Four neutrons in the 0f7/2 shell with J = 0 and J = 6 pairing: bounds on the lowest I = 4 level

Four neutrons occupy one j = 7/2 orbit, a finite basis of 8 states, as in the simplest model of ⁴⁴Ca on a ⁴⁰Ca core. In MeV,
H = −n₀ − n₆,
where n_J counts the pairs of angular momentum J = 0, 2, …, 6. Bound E, the lowest of the two levels with total spin I = 4.

Bounds are rounded outwards (lower ones down, upper ones up). Gaps and percentages come from the printed numbers.

⟨H⟩ depends only on the mean n_J ≥ 0, so minimizing it under any conditions that every state obeys bounds E from below. There are 4·3/2 = 6 pairs, so E ≥ 6·(−1) = −6. Written as a sum over pairs, I² fixes X = 6 n₂ + 20 n₄ + 42 n₆ at I(I + 1) + 4·2·j(j + 1) = 20 + 126 = 146. These sum rules still give −6.00, at n₀ = 53/21 and n₆ = 73/21.

The square of the rank-k multipole operator (k = 2, …, 7) can't be negative. Recoupled into pairs, it is G_k = 4 + 2 Σ R_k(J) n_J ≥ 0, with R_k(J) = −8{7/2 7/2 J; 7/2 7/2 k} (a 6j symbol). With v particles unpaired (the seniority), the quasi-spin Casimir gives n₀ = (4 − v)(6 − v)/16. The levels divide into 1 with v = 2 and 1 with v = 4, so n₀ ≤ 1/2.

Of these 7 inequalities the minimum violates four. Each step imposes the violated one that raises the bound most. Bounds come from the unrounded minima.
1. Imposing n₀ ≤ 1/2 gives E ≥ −3.64, at n₀ = 1/2, n₂ = 85/36 and n₆ = 113/36. In its place, G₃ (which was −4.6) would give −4.09, G₇ (which was −1.1) would give −4.83 and G₅ (which was −1.9) would give −5.32.
2. G₃ = 4 − (462 n₀ + 22 n₂ − 202 n₄ + 238 n₆)/231 is −0.459 there. Imposing G₃ ≥ 0 gives E ≥ −3.51, at n₀ = 1/2, n₂ ≈ 2.15, n₄ ≈ 0.344 and n₆ ≈ 3.01.
Now all 7 hold. The linear program's multipliers give a certificate, in which no term after the first is negative in this sector. Using Σ n_J = 6,
H = −347/99 + (56/99) (1/2 − n₀) + (7/24) G₃ − (2/99) (X − 146) ≥ −347/99.
Leaving out one group at a time, the linear program falls to −3.94 without seniority and to −3.64 without the odd-rank G_k, and can spare the even-rank G_k.

Trial states in this sector bound E from above. The best I = 4 vector in 5 determinants (20 ms), with n_J ≈ 0.37, 1.23, 2.10, 2.30, gives E ≤ −2.66. (The state of seniority 2 does as well, to two decimals.) (A state of greatest G₂ does as well, to two decimals.) The best vector's excess of 0.85 MeV over −3.51 comes from the certificate's terms (multiplier times value in the unrounded state), led by (7/24)·2.62 for G₃ (90%) and (56/99)·0.133 for (1/2 − n₀) (9%). The other 1% is rounding.

For O of the form a†a†a† (T1) or a†a†a (T2), the three-body terms of O†O + OO† ≥ 0 cancel, which leaves 16 matrix conditions on the n_J, of size ≤ 4. Step 2 violates six, above all T2 at rank 1/2. That one implies −16 n₀ + 3 n₂ + 38 n₄ − 15 n₆ ≥ 0, where step 2 has −34, and this cut alone gives −3.20. With all 16, a minimum (uncertified) has n_J ≈ 0.50, 1.62, 1.21, 2.67.
conditions | E ≥ | gap | time
sum rules | −6.00 | 334% | <1 ms
linear program | −3.51 | 85% | 2 ms
+ T1 | −3.21 | 55% | 20 ms
+ T2 | −3.17 | 51% | 30 ms
Gaps to the upper bound are shares of the 1 MeV spread of the pair energies. So −3.17 ≤ E ≤ −2.66 MeV, with the lower bound from the T2 row, whose own certificate isn't printed.

Adding ⟨H⟩ ≤ −2.66 and extremizing each n_J encloses its mean in the true lowest state.
J | linear program | + T1, T2
0 | 0.00 to 0.50 | 0.00 to 0.50
2 | 0.82 to 2.95 | 0.82 to 2.37
4 | 0.00 to 2.52 | 0.94 to 2.52
6 | 2.16 to 3.11 | 2.16 to 2.69